Closed-form bounds for an open chain of 14 sites in the Hubbard model

The 14 sites have one orbital each, and the 13 bonds are 1–2–…–14. The Hamiltonian is H = −t Σ hᵢⱼ + U Σ nᵢ↑nᵢ↓, where hᵢⱼ = Σσ (c†ᵢσ cⱼσ + h.c.) hops along a bond. Here t = 1 and U = 3, so energies are in units of t.

We bracket E₀, the lowest energy of this finite lattice model with 14 electrons, from the bond graph and its spectrum. Working figures are rounded, while bounds come from interval arithmetic.

Bounds are rounded outwards (lower ones down, upper ones up), and working figures to the nearest. Gaps and percentages come from the printed bounds.

The graph is bipartite, with the seven sites 1, 3, 5, 7, 9, 11 and 13 on one sublattice and seven on the other, so by Lieb's theorem the ground state has spin 0. Its adjacency matrix A has no zero eigenvalues, and the eigenvalues are ±x, where y = x² solves y⁷ − 13y⁶ + 66y⁵ − 165y⁴ + 210y³ − 126y² + 28y − 1 = 0. So x = 1.9563, 1.8271, 1.6180, 1.3383, 1, 0.6180 and 0.2091. Dropping the repulsion gives E₀ ≥ −2Σx ≥ −17.134.

Langer and Mattis's bound splits H − 10.5 by spin, into two copies of Tσ + 0.75Σsᵢ(nᵢσ − ½), where Tσ is one spin's hopping and sᵢ = 2nᵢ,−σ − 1 = ±1 is conserved. With s the diagonal matrix of those signs, each is at least −½tr√(A² + 0.5625 − 0.75(As + sA)). Changing sign on one sublattice reverses only the last term, so by concavity it can be dropped:
E₀ ≥ 10.5 − tr√(A² + 0.5625) ≈ 10.5 − 2(2.0951 + 1.9750 + 1.7834 + 1.5341 + 1.2500 + 0.9718 + 0.7786) = −10.2760, and the certified bound is E₀ ≥ −10.277.

Counting closed walks avoids the eigenvalues. From tr A² = 26, Jensen's inequality gives E₀ ≥ 10.5 − 14√(13/7 + 0.5625) ≥ −11.278. The graph has 13 bonds, 12 two-bond paths and 11 three-bond paths, so tr A⁴ = 2×13 + 4×12 = 74 and tr A⁶ = 2×13 + 12×12 + 6×11 = 236. The Gauss rule with these moments of y = x² has nodes at the roots of 6y² − 23y + 11, 0.5601 and 3.2732, with weights 7.3071 and 6.6929. It can only overestimate √(y + 0.5625), whose fourth derivative is negative, so E₀ ≥ −10.351, which recovers 93% of the 1.001 that Jensen lost.

For upper bounds, let the two spins fill the negative levels of −A with opposite staggered potentials ±Δ. At Δ = 1, with ω = √(x² + Δ²), each eigenvalue ±x contributes −x²/ω to the hopping energy and Δ/ω to the total staggered moment.

x | eigenvalues | ω | x²/ω | Δ/ω
1.9563 | 2 | 2.1971 | 1.7419 | 0.4551
1.8271 | 2 | 2.0829 | 1.6027 | 0.4801
1.6180 | 2 | 1.9021 | 1.3763 | 0.5257
1.3383 | 2 | 1.6706 | 1.0721 | 0.5986
1.0000 | 2 | 1.4142 | 0.7071 | 0.7071
0.6180 | 2 | 1.1756 | 0.3249 | 0.8506
0.2091 | 2 | 1.0216 | 0.0428 | 0.9789

The hopping energy is −13.7356, and the moment per site is m = 0.65659. Each site's double occupancy is (1 − mᵢ²)/4, and uneven moments only lower the total, so this spin-density wave's repulsion is at most 10.5(1 − m²) ≈ 5.9733, and E₀ ≤ −7.762. A self-consistent unrestricted determinant reaches −7.791, with |n↑ − n↓| = 0.78 (1, 14), 0.63 (3, 12), 0.62 (4, 5, 6, 7, 8, 9, 10, 11) and 0.60 (2, 13) on the sites in brackets.

The free determinant Φ can also be mixed with Σ(nᵢ↑ − ½)(nᵢ↓ − ½)Φ. Φ's bond orders pᵢⱼ = (sign A)ᵢⱼ are 0.854 (1–2), 0.504 (2–3), 0.737 (3–4), 0.555 (4–5), 0.711 (5–6), 0.570 (6–7) and 0.704 (7–8) up to symmetry. Before rounding, they have Σp⁴ = 3.018 over all pairs and Σp³ = 4.082 over bonds. By Wick's theorem the new state has norm² v = (14 + 2×3.018)/16 = 1.252, and lies (17.134 + 2×4.082)/(4v) = 5.052 above Φ. This two-state mixture has about −6.634 + 2.526 − √(2.526² + 9v), and gives E₀ ≤ −8.309.

A product of singlets puts the two-electron ground state on 1–2, 3–4, 5–6, 7–8, 9–10, 11–12 and 13–14 (1.5 − √6.25 = −1.0000 each). The other six bonds average to zero, so E₀ ≤ −7.000.

With the two-state mixture, −10.277 ≤ E₀ ≤ −8.309, a gap of 24% of that state's binding energy from separate sites. Redoing the closed-form constructions at other U, with Δ retuned (to 0, the free determinant, for U ≤ 1), gives:

U | E₀ ≥ | ≤ spin-density wave | ≤ two-state mixture | ≤ product of singlets | gap to the best of these
0.5 | −15.531 | −15.383 | −15.444 | −12.358 | 0.56%
1 | −14.177 | −13.633 | −13.870 | −10.930 | 2.2%
2 | −11.982 | −10.270 | −10.982 | −8.652 | 9.1%
4 | −8.929 | −6.107 | −5.747 | −5.798 | 46%
8 | −5.652 | −3.199 | 4.091 | −3.304 | 71%
16 | −3.119 | −1.618 | 23.311 | −1.723 | 81%